Random isotopes in a harmonic Laves graph: the zero-point energy

Atoms of mass 1 on the infinite Laves graph (the cubic (10,3)-a net) have one displacement x each. A site has 3 neighbours. A bond costs ½K(x_i − x_j)², with K = 1. Independently, with probability 1/2, each atom has its mass multiplied by 1/4.
Bound the quantum ground-state energy per atom, e, with ħ = 1.

Bounds and ranges, including those in percent, are rounded outwards (lower ends down, upper ends up). Gaps and other percentages come from the printed bounds.

Let ξ = 1 or 4 be the factor on an atom's inverse mass, so that ξ_k = ⟨ξᵏ⟩ = 5/2, 17/2, 65/2, 257/2, 1025/2. With D the force-constant matrix in mass-weighted coordinates, e = ½ tr √D per atom. This is 0.81909 to 0.81918 if every ξ = 1, and 1.63818 to 1.63835 if every ξ = 4. It is jointly concave in the ξ's and, as a trace norm, jointly convex in their square roots. By Jensen's inequality, the uniform crystal with ξ = 5/2 gives e ≤ 1.2953, and that with ξ = 9/4 = ⟨√ξ⟩² gives e ≥ 1.2286. The latter is also the energy of two pure domains, up to rounding.

At most μ₀ = 1 mode per atom can have ω > 0. The moments μ_k = tr Dᵏ per atom are sums over closed walks on the atoms. Staying has the weight 3/m, and stepping along a bond −K/m. Using one atom j times brings a factor ξ_j:
μ₁ = 3ξ₁ = 15/2
μ₂ = 9ξ₂ + 3ξ₁² = 381/4
μ₃ = 27ξ₃ + 27ξ₁ξ₂ = 5805/4
μ₄ = 81ξ₄ + 108ξ₁ξ₃ + 57ξ₂² + 12ξ₁²ξ₂ = 95757/4
μ₅ = 243ξ₅ + 405ξ₁ξ₄ + 450ξ₂ξ₃ + 90ξ₁²ξ₃ + 90ξ₁ξ₂² = 1653975/4

Now 2e sums ω over the modes, and μ_k sums ω²ᵏ. By Hölder's inequality, e ≤ ½√(μ₀μ₁) ≤ 1.3694 and e ≥ ½√(μ₁³/μ₂) ≥ 1.0522. Polynomials that are nonnegative for ω ≥ 0 and have no odd power beyond ω, summed over the modes, do better:
(ω − 1.5)²(ω − 4)²(ω² + 11ω + 36.25) = ω⁶ − 42.5ω⁴ + 841.5625ω² − 1996.5ω + 1305 ≥ 0, so 3993e ≤ 1305μ₀ + 841.5625μ₁ − 42.5μ₂ + μ₃, or e ≤ 1.2572.
ω(ω − 3)²(ω − 4)²(61ω³ + 854ω² + 4309ω + 8232) = 61ω⁸ − 3194ω⁶ + 64621ω⁴ − 762480ω² + 1185408ω ≥ 0, so 2370816e ≥ 762480μ₁ − 64621μ₂ + 3194μ₃ − 61μ₄, or e ≥ 1.1550.

Such polynomials with n double roots need the moments up to μ_2n, and the best roots are Gauss nodes. The moments are exact, from an expansion in the fluctuations of ξ with the listed number of terms.
n | μ_2n/μ_(2n−1) | terms | e ≥ | e ≤ | gap/upper bound | seconds from n − 1 to n
2 | 16.5 | 60 | 1.169 | 1.256 | 6.9% | 0.002
3 | 17.8 | 276 | 1.207 | 1.241 | 2.7% | 0.002
4 | 18.6 | 1228 | 1.2196 | 1.2363 | 1.4% | 0.005
5 | 19.1 | 5326 | 1.2259 | 1.2347 | 0.71% | 0.01
6 | 19.5 | 22730 | 1.2292 | 1.2341 | 0.40% | 0.05
8 | 20.0 | 406478 | 1.23167 | 1.23353 | 0.15% | 2
9 | 20.1 | 1711246 | 1.23213 | 1.23343 | 0.11% | 11
In all, 1.23213 ≤ e ≤ 1.23343.

The random mixture lies 0.2% to 0.4% above two pure domains, so zero-point motion strictly favours demixing. At other probabilities, with n = 8 or the domains for the lower bound:
probability | μ₁ | μ₂ | e ≥ | e ≤ | excess over domains
0.1 | 3.9 | 27.57 | 0.90099 (domains) | 0.90298 | at most 0.22%
0.25 | 5.25 | 51.9375 | 1.02557 | 1.02761 | 0.1% to 0.4%
0.75 | 9.75 | 141.9375 | 1.43582 | 1.43721 | 0.1% to 0.3%
0.9 | 11.1 | 171.57 | 1.55727 | 1.55826 | 0.05% to 0.13%